A moment hierarchy for spins 3/2 on a polyhedron of 10 triangles and 6 quadrilaterals

All 13 sites have spin s = 3/2. H = Σ J Sᵢ·Sⱼ over 27 bonds:
J = 1 on the path 1–2–…–13, 1–4, 1–11, 2–5, 2–9, 2–10, 3–5, 4–12, 4–13, 5–7, 6–8, 6–13, 7–9, 8–13, 9–11, 11–13
It has 6.7×10⁷ states and 6 site symmetries. Enclose its ground-state energy E₀.

Bounds are rounded outwards (lower ones down, upper ones up). Gaps and percentages come from the printed bounds.

Luttinger–Tisza. As a matrix, J + diag(μ) ⪰ 0 for μ = 3 on {1}, 4.5 on {2,4,11}, 1.28 on {3,10,12}, 2.41 on {5,9,13} and 1.62 on {6,7,8}. Then H + ½Σ μSᵢ² is a sum of squares, and E₀ ≥ −½Σ μ s(s+1) = −½(3×3.75 + 3×4.5×3.75 + 3×1.28×3.75 + 3×2.41×3.75 + 3×1.62×3.75) ≥ −60.807. With s² instead, unentangled states have ⟨H⟩ ≥ −36.484.

Or split H into solvable pieces and their symmetry images, and add up the minima. S(A) sums the spins on the sites A:
  0.5 S₂·S(1,3,5,9,10) ≥ −0.5×(3/2)×(15/2 + 1) = −6.375; likewise S₄·S(1,3,5,12,13) and S₁₁·S(1,9,10,12,13)
  0.5 S₁·S(2,4,11) ≥ −0.5×(3/2)×(9/2 + 1) = −4.125
  0.25 S(2,3,5)² ≥ 0.25×(1/2)×(3/2) = 0.1875; likewise S(2,9,10)², S(3,4,5)², S(4,12,13)², S(9,10,11)² and S(11,12,13)²
  0.5 S(5,6,7)² ≥ 0.5×(1/2)×(3/2) = 0.375; likewise S(6,8,13)² and S(7,8,9)²
Pairs in several pieces get their full J: 2×0.5 = 1 on 1–2, 2–3, 2–5, 3–5 (and pairs equivalent by symmetry). Subtract the squares' s(s+1) terms, 9×3.75 = 33.75. So E₀ ≥ −3×6.375 − 4.125 + 6×0.1875 + 3×0.375 − 33.75 = −54.75. Luttinger–Tisza's optimum would make 0.5 S₂·S(1,3,5,9,10) ≈ −8.4, below its minimum.

From above, couple spins of sizes a and b to c (a ⊗ b → c), step by step. In a coupled state Sᵢ acts as gᵢS(A) (projection theorem), with g = 1 at first. Joining A to B adds the energy K times the product S(A)·S(B), where K = Σ J gᵢgⱼ over the bonds between them:
  Align S(1,10,12) to 9/2: g = 1/3.
  Align S(2,4) to 3: g = 1/2.
  Align S(3,5) to 3: g = 1/2, inner bonds 1×2.25 = 2.25.
  Align S(9,13) to 3: g = 1/2.
  S₆ with S₇, 3/2 ⊗ 3/2 → 2: product (6 − 3.75 − 3.75)/2 = −0.75, K = 1, energy −0.75; g scales by 1/2 and 1/2.
  S₈ with S(9,13), 3/2 ⊗ 3 → 3/2: product (3.75 − 3.75 − 12)/2 = −6, K = 2×1×(1/2) = 1, energy −6; g scales by (3.75 − 6)/3.75 = −3/5 and 8/5.
  S(1,10,12) with S(8,9,13), 9/2 ⊗ 3/2 → 6: product (42 − 24.75 − 3.75)/2 = 6.75, K = 2×1×(1/3)×(4/5) = 8/15, energy 3.6; g scales by (24.75 + 6.75)/42 = 3/4 and 1/4.
  S(1,8,9,10,12,13) with S₁₁, 6 ⊗ 3/2 → 9/2: product (24.75 − 42 − 3.75)/2 = −10.5, K = 3×1×(1/4) + 2×1×(1/5) = 1.15, energy −12.075; g scales by (42 − 10.5)/24.75 = 14/11 and −3/11.
  S(1,8…13) with S(3,5), 9/2 ⊗ 3 → 15/2: product (63.75 − 24.75 − 12)/2 = 13.5, K = 0, energy 0; g scales by (24.75 + 13.5)/63.75 = 3/5 and 2/5.
  S(1,3,5,8…13) with S(6,7), 15/2 ⊗ 2 → 11/2: product (35.75 − 63.75 − 6)/2 = −17, K = 2×1×(1/5)×(1/2) + 2×1×(−63/550)×(1/2) + 2×1×(42/275)×(1/2) = 131/550, energy −2227/550; g scales by (63.75 − 17)/35.75 = 17/13 and −4/13.
  S(1,3,5…13) with S(2,4), 11/2 ⊗ 3 → 5/2: product (8.75 − 35.75 − 12)/2 = −19.5, K = 4×1×(357/1430)×(1/2) + 4×1×(17/65)×(1/2) + 2×1×(714/3575)×(1/2) = 4369/3575, energy −13107/550.
So E₀ ≤ 2.25 − 0.75 − 6 + 3.6 − 12.075 − 2227/550 − 13107/550 = −40.855, with S = 5/2.

Matrix-product states of spin 5/2 keeping 10, 30, 100 and 300 multiplets (10 s) certify E₀ ≤ −42.656, −43.409, −43.593 and −43.605. From below, minimize ⟨H⟩ over moments that obey ⟨O†O⟩ ≥ 0 for O in a growing span of operators, and two commutator conditions that any ground state meets. Quadratics are Sᵢ·Sⱼ, Sᵢ×Sⱼ and the symmetric traceless tensors SᵢᵃSⱼᵇ (also with i = j). Gaps are relative to the best trial energy, −43.605:
  the identity and the 13 spins, which is Luttinger–Tisza with the best μ (20 moments, <0.1 s): E₀ ≥ −60.748, gap 39%
  + quadratics on the 27 bonds (242 moments, 0.1 s): E₀ ≥ −45.934, gap 5.3%
  + quadratics on 66 pairs within distance 2 (594 moments, 0.7 s): E₀ ≥ −45.229, gap 3.7%
  + quadratics on all 78 pairs (602 moments, 0.8 s): E₀ ≥ −45.109, gap 3.4%
  + ⟨[H, Sᵢ·Sⱼ×Sₖ]⟩ = 0 (602 moments, 0.5 s): E₀ ≥ −45.053, gap 3.3%
  + ⟨[O†, [H, O]]⟩ ≥ 0 (602 moments, 2 s): E₀ ≥ −44.896, gap 3.0%
So −3.4536 ≤ E₀/13 ≤ −3.3542. Entanglement gains at least −36.484 + 43.605 = 7.121, and the enclosure's width, 1.291, is 18% of that.

The quadratics gain 15.639 in reaching −45.109. That bound falls to −46.695 (10% of the gain lost) without Sᵢ·Sⱼ, falls to −54.808 (62% of the gain lost) without Sᵢ×Sⱼ and falls to −45.145 (under 1% of the gain lost) without the tensors.

Uncertified mean ⟨Sᵢ·Sⱼ⟩ in the last relaxation (trial state in brackets), for 33 of the 78 pairs:
  distance 1: −2.57 (−2.56) on 3 pairs like 1–2, −2.28 (−2.37) on 6 pairs like 2–3, −1.87 (−1.98) on 6 pairs like 2–5, 0.48 (1.02) on 3 pairs like 3–5, −1.95 (−1.98) on 6 pairs like 5–6, −0.68 (−0.34) on 3 pairs like 6–7
  distance 2: 1.96 (2.03) on 3 pairs like 1–3
  distance 3: −0.93 (−1.12) on 3 pairs like 1–6
The pieces' gap of 26% arises as the trial state's unrounded correlations give 0.5 S₂·S(1,3,5,9,10) ≈ −5.63 against −6.375, 0.5 S₁·S(2,4,11) ≈ −3.83 against −4.125, 0.25 S(2,3,5)² ≈ 1.15 against 0.1875 and 0.5 S(5,6,7)² ≈ 1.33 against 0.375.

With ⟨H⟩ at most the trial energy, quadratics and commutators certify that in any ground state ⟨Sᵢ·Sⱼ⟩, averaged over the 3 pairs like 3–5, is in [−1.27, 1.89], which leaves its sign open. Likewise S(S+1) ≤ 21.2, so the total spin is at most 7/2.